Quantum Max Cut on a graph with 7 vertices and 11 edges

On 7 qubits, hᵢⱼ = (1 − SWAPᵢⱼ)/2 projects on a singlet. Bound the top eigenvalue λ of Σ hᵢⱼ over the 11 edges 1–2, 1–7, 2–3, 2–4, 3–4, 3–5, 4–5, 4–6, 5–6, 5–7, 6–7.

Bounds are rounded outwards (lower ones down, upper ones up). Percentages come from the printed bounds, and the share of λ that the matching achieves is rounded down.

Any state's score bounds λ from below. A maximum cut, {1,3,4,7} | {2,5,6}, misses 1–7, 3–4, 5–6, and scores 8/2 as a product state. Singlets on the matching 1–7, 3–5, 4–6 leave 1/4 on the other edges, and score 3 + 8/4 = 5.

From above, a star of d edges has Σh ≤ (d+1)/2, so the positive parts of 2⟨h⟩ − 1 form a fractional matching. Its dual, yᵢ + yⱼ ≥ 1 with y = 1/2 on every vertex, gives λ ≤ (11 + 3.5)/2 = 7.25.

Squares of Hermitian operators are nonnegative, and expand by h² = h and {hᵢⱼ, hᵢₖ} = (hᵢⱼ + hᵢₖ − hⱼₖ)/2. Images are under (2 7)(3 6)(4 5).
  (3 − 2(h₁₂ + h₁₇))² = 9 − 6(h₁₂ + h₁₇) − 2h₂₇, weight 23
  (2 − (h₁₂ + h₂₃ + h₂₄))² = 4 − 2(h₁₂ + h₂₃ + h₂₄) − 0.5(h₁₃ + h₁₄ + h₃₄), weight 79, 2 images
  (6 − 3(h₂₃ + h₃₄) − 4h₃₅)² = 36 − 16.5(h₂₃ + h₃₄) − 20h₃₅ − 4.5h₂₄ − 6(h₂₅ + h₄₅), weight 7, 2 images
  (7 − 3(h₂₄ + h₃₄ + h₄₅) − 4h₄₆)² = 49 − 18(h₂₄ + h₃₄ + h₄₅) − 22h₄₆ − 4.5(h₂₃ + h₂₅ + h₃₅) − 6(h₂₆ + h₃₆ + h₅₆), weight 6, 2 images
The weighted sum is ≥ 0, with constant 23×9 + 2×79×4 + 2×7×36 + 2×6×49 = 1931. Dropping non-edges, each coefficient of −h should reach 299:
  1–2, 1–7: 23×6 + 79×2 = 296, short by 3 each
  2–3, 6–7: 79×2 + 7×16.5 + 6×4.5 = 300.5
  2–4, 5–7: 79×2 + 7×4.5 + 6×18 = 297.5, short by 1.5 each
  3–4, 5–6: 79×0.5 + 7×16.5 + 6×18 + 6×6 = 299
  3–5, 4–6: 7×20 + 6×4.5 + 6×22 = 299
  4–5: 2×7×6 + 2×6×18 = 300
Since h ≤ 1, λ ≤ (1931 + 9)/299 < 6.4883.

Diagonalization certifies 5.70316 ≤ λ ≤ 5.70317. Measured from the lower end, the stars are 27% off and these squares 14%. At level k of a hierarchy, a semidefinite program finds the best sum of squares of degree-k polynomials in Paulis or swaps:
  Pauli level 1 (12 moments): λ ≤ 7.3725, 29% off
  swap level 1 (69 moments): λ ≤ 5.9687, 4.7% off
  Pauli level 2 (69 moments): λ ≤ 5.8352, 2.3% off
  swap level 2 (125 moments, 0.6 s): λ ≤ 5.70317, <0.001% off

Uncertified ⟨h⟩ at swap level 1 (in brackets, the top eigenstate), for one edge of each symmetry class: 0.66 (0.52) on 1–2, 0.60 (0.79) on 2–3, 0.51 (0.51) on 2–4, 0.31 (0.11) on 3–4, 0.70 (0.55) on 3–5, 0.42 (0.78) on 4–5. The relaxation puts 7.735 on the 21 pairs within {1…7}, where a total spin ≥ 1/2 allows (7 − 1)(7 + 3)/8 = 7.5. That constraint alone gives 5.8549, closing 43% of the gap. Summed before rounding, the relaxation puts 3.120 on 1–2, 1–7, 2–3, 3–5, 5–7, whose top eigenvalue is ≈ 3.118. That constraint with its symmetry images gains almost nothing.

Total spin 7/2 scores 0. For each lower total spin S, the top eigenvalue, and its bound from swap level 1 with ⟨hS²⟩ = S(S+1)⟨h⟩ imposed:
  S = 5/2, irrep [6,1], dimension 7 − 1 = 6: x/2 ≈ 2.741, where x³ − 11x² + 37x − 37 = 0; bound 2.750
  S = 3/2, irrep [5,2], dimension 21 − 7 = 14: 4.640; bound 4.716
  S = 1/2, irrep [4,3], dimension 35 − 21 = 14: 5.703; bound 5.843
Only S = 1/2 has a bound reaching λ.

By the printed squares alone, the matching achieves 5/6.4883 ≥ 77.0% of λ.